Delsarte–Yudin bounds for 32 particles on the sphere S³ with the double-Gaussian potential exp(−2.5r²) − 0.5 exp(−7.5r²)

N = 32 classical particles lie on the unit sphere in ℝ⁴, and r is the chord between two. The energy E sums exp(−2.5r²) − 0.5 exp(−7.5r²) over all 496 pairs, and E₀ is its minimum. Particles may coincide.

Bounds are rounded outwards (lower ones down, upper ones up). Gaps and the slack on the trial come from the printed bounds, and shares of the slack are rounded so that they add up.

Write exp(−2.5r²) − 0.5 exp(−7.5r²) as f(t), with t = x·y = 1 − r²/2. The zonal polynomials of S³ are P₁ = t, P₂ = (4t² − 1)/3, P₃ = 2t³ − t, P₄ = (16t⁴ − 12t² + 1)/5, P₅ = (16t⁵ − 16t³ + 3t)/3, … By the addition theorem, each structure factor S_k = 1 + (1/16) Σ_pairs P_k(t) is a sum of squares. For h = Σ c_k P_k,
E = 512 c₀ − 16 h(1) + Σ_pairs (f − h) + 16 Σ_(k≥1) c_k S_k,
so E₀ ≥ 512 c₀ − 16 h(1) if h ≤ f and c₁, c₂, … ≥ 0. Numerically f = 0.0589 + 0.165 P₁ + 0.205 P₂ + 0.156 P₃ + 0.0717 P₄ + 0.00358 P₅ − 0.0308 P₆ − 0.0387 P₇ − 0.0332 P₈ + … The negative P₆ term rules out h = f.

Linear programs find h, and interval arithmetic proves h ≤ f. The dual optimum (uncertified) gives a particle w partners at each contact point t, and its first negative S_k shows the least degree worth trying next.
degree | t (w) with w ≥ 0.01 | f(t) | lower bound | next S_k ≤ −0.002 (k ≤ 20) | seconds
1 | −0.032 (31) | 0.006 | 2.8 | S₂ = −9.3 | 0.03
2 | −1 (6), 0.2 (25) | 5×10⁻⁵, 0.018 | 7.3 | S₃ = −9.6 | 0.04
3 | −0.53 (14.7), 0.419 (16.3) | 0.0005, 0.055 | 14.34 | S₄ = −4.3 | 0.04
4 | −1 (1.8), −0.379 (15.1), 0.44 (13.8), 1 (0.41) | 5×10⁻⁵, 0.001, 0.061, 0.5 | 16.894 | S₅ = −1.3 | 0.03
5 | −1 (1.6), −0.408 (14.4), 0.408 (14.4), 1 (0.6) | 5×10⁻⁵, 0.001, 0.052, 0.5 | 16.940 | – | 0.03

The best of 300 descents puts the particles on 21 sites, to within r = 0.02: 11 sites holding 2 and 10 sites holding 1. Between sites t runs from −0.994 to 0.641. Its S_k start 0.0082, 0.024, 0.073, 0.21, 1.3, 5.5, 0.77, 0.81. Its verified energy gives 16.940 ≤ E₀ ≤ 17.720. Random positions average 29.21, so the correlation energy (the amount that the upper bound saves) is 11.49. Relative to the correlation energy, the gap is 130% at degree 1, 91% at 2, 29% at 3, 7.2% at 4 and 6.8% at 5.

A short certificate is exactly
h = 0.04854 + 0.1373 P₁ + 0.1607 P₂ + 0.1126 P₃ + 0.0407 P₄,
with h ≤ f proved on 10 subintervals. It has h(1) = 0.49984 against f(1) = 0.5, so E₀ ≥ 16.855. Its slack on the trial is 0.865. From unrounded values, the S_k supply 40.5% of that, including S₁ (2.1%), S₂ (7.1%), S₃ (15.2%) and S₄ (16.1%). The table shares out the rest, assigning the trial's pairs to the nearest local minimum of f − h.
t | P₁, P₂, P₃, P₄ | f | h | pairs | share of slack
−1 | −1, 1, −1, 1 | 0.00005 | 0.00004 | 34 | 7.9%
−0.38 | −0.38, −0.141, 0.27, −0.08 | 0.00101 | 0.00092 | 222 | 17.6%
0.44 | 0.44, −0.075, −0.27, −0.145 | 0.06070 | 0.06062 | 229 | 33.8%
1 | 1, 1, 1, 1 | 0.50000 | 0.49984 | 11 | 0.2%

The same h gives E₀ ≥ 0.02427N² − 0.24992N for every N.
N | lower | trial's sites × occupancy | upper
30 | 14.345 | 9×2 + 12×1 | 15.228
31 | 15.575 | 11×2 + 9×1 | 16.420
32 | 16.855 | 11×2 + 10×1 | 17.720
33 | 18.182 | 11×2 + 11×1 | 19.123
34 | 19.558 | 12×2 + 10×1 | 20.469

Must particles come close? If all pairs have r ≥ r₀, h ≤ f is only needed there, and degree 20 gives E ≥ 17.127 for r₀ = 0.1, E ≥ 17.626 for r₀ = 0.2 and E ≥ 18.150 for r₀ = 0.3. The last exceeds the upper bound, so every ground state has a pair with r < 0.3.